Building a superpotential for a potential that changes its power, one function at a time

In the continuum in three dimensions, H = −∇² + V(r) (ħ = 1, mass ½), with V(r) = 30r⁴/(1 + r²). Bound the lowest level E with ℓ = 3 and with ℓ = 6 by factorizing H. Errors are relative to the kinetic energy.

Bounds are rounded outwards (lower ones down, upper ones up). Errors come from the printed numbers, unless stated otherwise; those marked "under" are worst cases, rounded up.

For ℓ = 3 and any φ(r), let A = d/dr − 4/r + φ. On reduced radial functions H = A†A + L, where L = V + φ′ + 8φ/r − φ², so E ≥ inf L (Barta), as A†A ≥ 0. If the solution of Au = 0 has a finite norm and energy, it gives the upper bound ⟨L⟩. Maximizing inf L is a convex problem. Of 33 candidate terms, each step adds the one that does best and can be rounded and proved in interval arithmetic, with near ties going to the shorter formula. A few of the others, picked by rank, are compared with it, using unrounded and uncertified optima. The tables give each step's bounds, L at a few radii, and the time to round and prove the lower bound. Errors are measured from the middle of the node count's interval.

1. Alone, r leaves an error of 3.5%. Using r/√(4 + r²) instead would make it 2.2 times as large, and using r/(4 + r²) instead would make it 3.4 times as large. With φ = 4.7r, L = 42.3 − 22.09r² + 30r⁴/(1 + r²) ≥ 35.19, tightest at r ≈ 0.97. Here u = r⁴ exp(−2.35r²).
2. Adding r/(1 + r²) removes 99% of the error. That gain would be 98% as large with r e^(−r²), under 1% with e^(−r) and under 1% with a constant. With φ = 5.46r − 1.4675r/(1 + r²), L = 49.14 − 29.8116r² − 13.2075/(1 + r²) + 16.0251r²/(1 + r²) + 30r⁴/(1 + r²) + 0.78144375r²/(1 + r²)² ≥ 35.9324, tightest at r ≈ 0 and 1.0. Here u = r⁴ (1 + r²)^(0.73375) exp(−2.73r²).
3. Adding r e^(−2r) removes 94% of the error. That gain would be 98% as large with r/(0.25 + r²), 92% with a constant and 89% with √r. With φ = 5.4765r − 1.5165r/(1 + r²) + 0.0619r e^(−2r), L = 49.2885 − 29.99205225r² − 13.6485/(1 + r²) + 16.6102245r²/(1 + r²) + 30r⁴/(1 + r²) + 0.73322775r²/(1 + r²)² + 0.5571e^(−2r) − 0.1238r e^(−2r) − 0.6779907r²e^(−2r) + 0.1877427r²e^(−2r)/(1 + r²) − 0.00383161r²e^(−4r) ≥ 35.93995, tightest at r ≈ 0.72 and 1.2.

A validated node count gives 35.9403902 < E < 35.9403904, with a kinetic energy near 21.4.
step | lower | error | upper | error | L(0.4) | L(0.72) | L(0.94) | L(1.2) | L(2) | time
1 | 35.19 | 3.5% | 35.967 | 0.12% | 39.43 | 36.16 | 35.22 | 35.99 | 49.94 | 9 ms
2 | 35.9324 | 0.037% | 35.9403938 | 0.000016% | 35.9497 | 35.9439 | 35.9336 | 35.9399 | 36.197 | 50 ms
3 | 35.93995 | 0.0021% | 35.94039034 | under 7×10⁻⁷% | 35.9550 | 35.93999 | 35.94020 | 35.93998 | 35.9548 | 0.1 s

Refitting without one term multiplies the final unrounded error by 10000 (r), 1200 (r/(1 + r²)) and 19 (r e^(−2r)). At step 3 the dual optimum (uncertified), the lowest-energy distribution that these terms can't rule out, puts probabilities 0.4694 and 0.5306 at r ≈ 0.7186 and 1.153. Its ⟨r⟩ ≈ 0.949 and ⟨V⟩ ≈ 14.6 compare with the true 0.949 and 14.6.

For ℓ = 6, L = V + φ′ + 14φ/r − φ².

1. Alone, r leaves an error of 1.5%. Using r/√(25 + r²) instead would make it 1.5 times as large, and using r/(25 + r²) instead would make it 2.0 times as large. With φ = 5r, L = 75 − 25r² + 30r⁴/(1 + r²) ≥ 64.49, tightest at r ≈ 1.2. Here u = r⁷ exp(−2.5r²).
2. Adding r/(1 + r²) removes 98% of the error. That gain would be 95% as large with r e^(−r²). With φ = 5.464r − 1.1279r/(1 + r²), L = 81.96 − 29.855296r² − 16.9185/(1 + r²) + 12.3256912r²/(1 + r²) + 30r⁴/(1 + r²) + 0.98364159r²/(1 + r²)² ≥ 65.0407, tightest at r ≈ 0 and 1.3. Here u = r⁷ (1 + r²)^(0.56395) exp(−2.732r²).
3. Adding e^(−r) removes 96% of the error. That gain would be 99% as large with 1/(1 + r). With φ = 5.476r − 1.1728r/(1 + r²) + 0.02355e^(−r), L = 82.14 − 29.986576r² − 17.592/(1 + r²) + 12.8445056r²/(1 + r²) + 30r⁴/(1 + r²) + 0.3297e^(−r)/r − 0.02355e^(−r) − 0.2579196r e^(−r) + 0.97014016r²/(1 + r²)² + 0.05523888r e^(−r)/(1 + r²) − 0.0005546025e^(−2r) ≥ 65.05, tightest at r ≈ 0.96 and 1.4.

A validated node count gives 65.0503793 < E < 65.0503794, with a kinetic energy near 37.7.
step | lower | error | upper | error | L(0.7) | L(0.98) | L(1.2) | L(1.4) | L(2) | time
1 | 64.49 | 1.5% | 65.065 | 0.039% | 67.58 | 65.10 | 64.50 | 64.94 | 71.00 | 7 ms
2 | 65.0407 | 0.026% | 65.0503829 | 9.4×10⁻⁶% | 65.0810 | 65.0560 | 65.0417 | 65.0447 | 65.173 | 50 ms
3 | 65.05 | 0.0010% | 65.05037941 | under 3×10⁻⁷% | 65.05754 | 65.05002 | 65.05016 | 65.05000 | 65.05841 | 90 ms

At step 3 the dual optimum (uncertified), the lowest-energy distribution that these terms can't rule out, puts probabilities 0.4165 and 0.5835 at r ≈ 0.9507 and 1.383. Its ⟨r⟩ ≈ 1.20 and ⟨V⟩ ≈ 27.3 compare with the true 1.20 and 27.3.

These factorizations alone put the excitation energy between 29.10960 and 29.11043.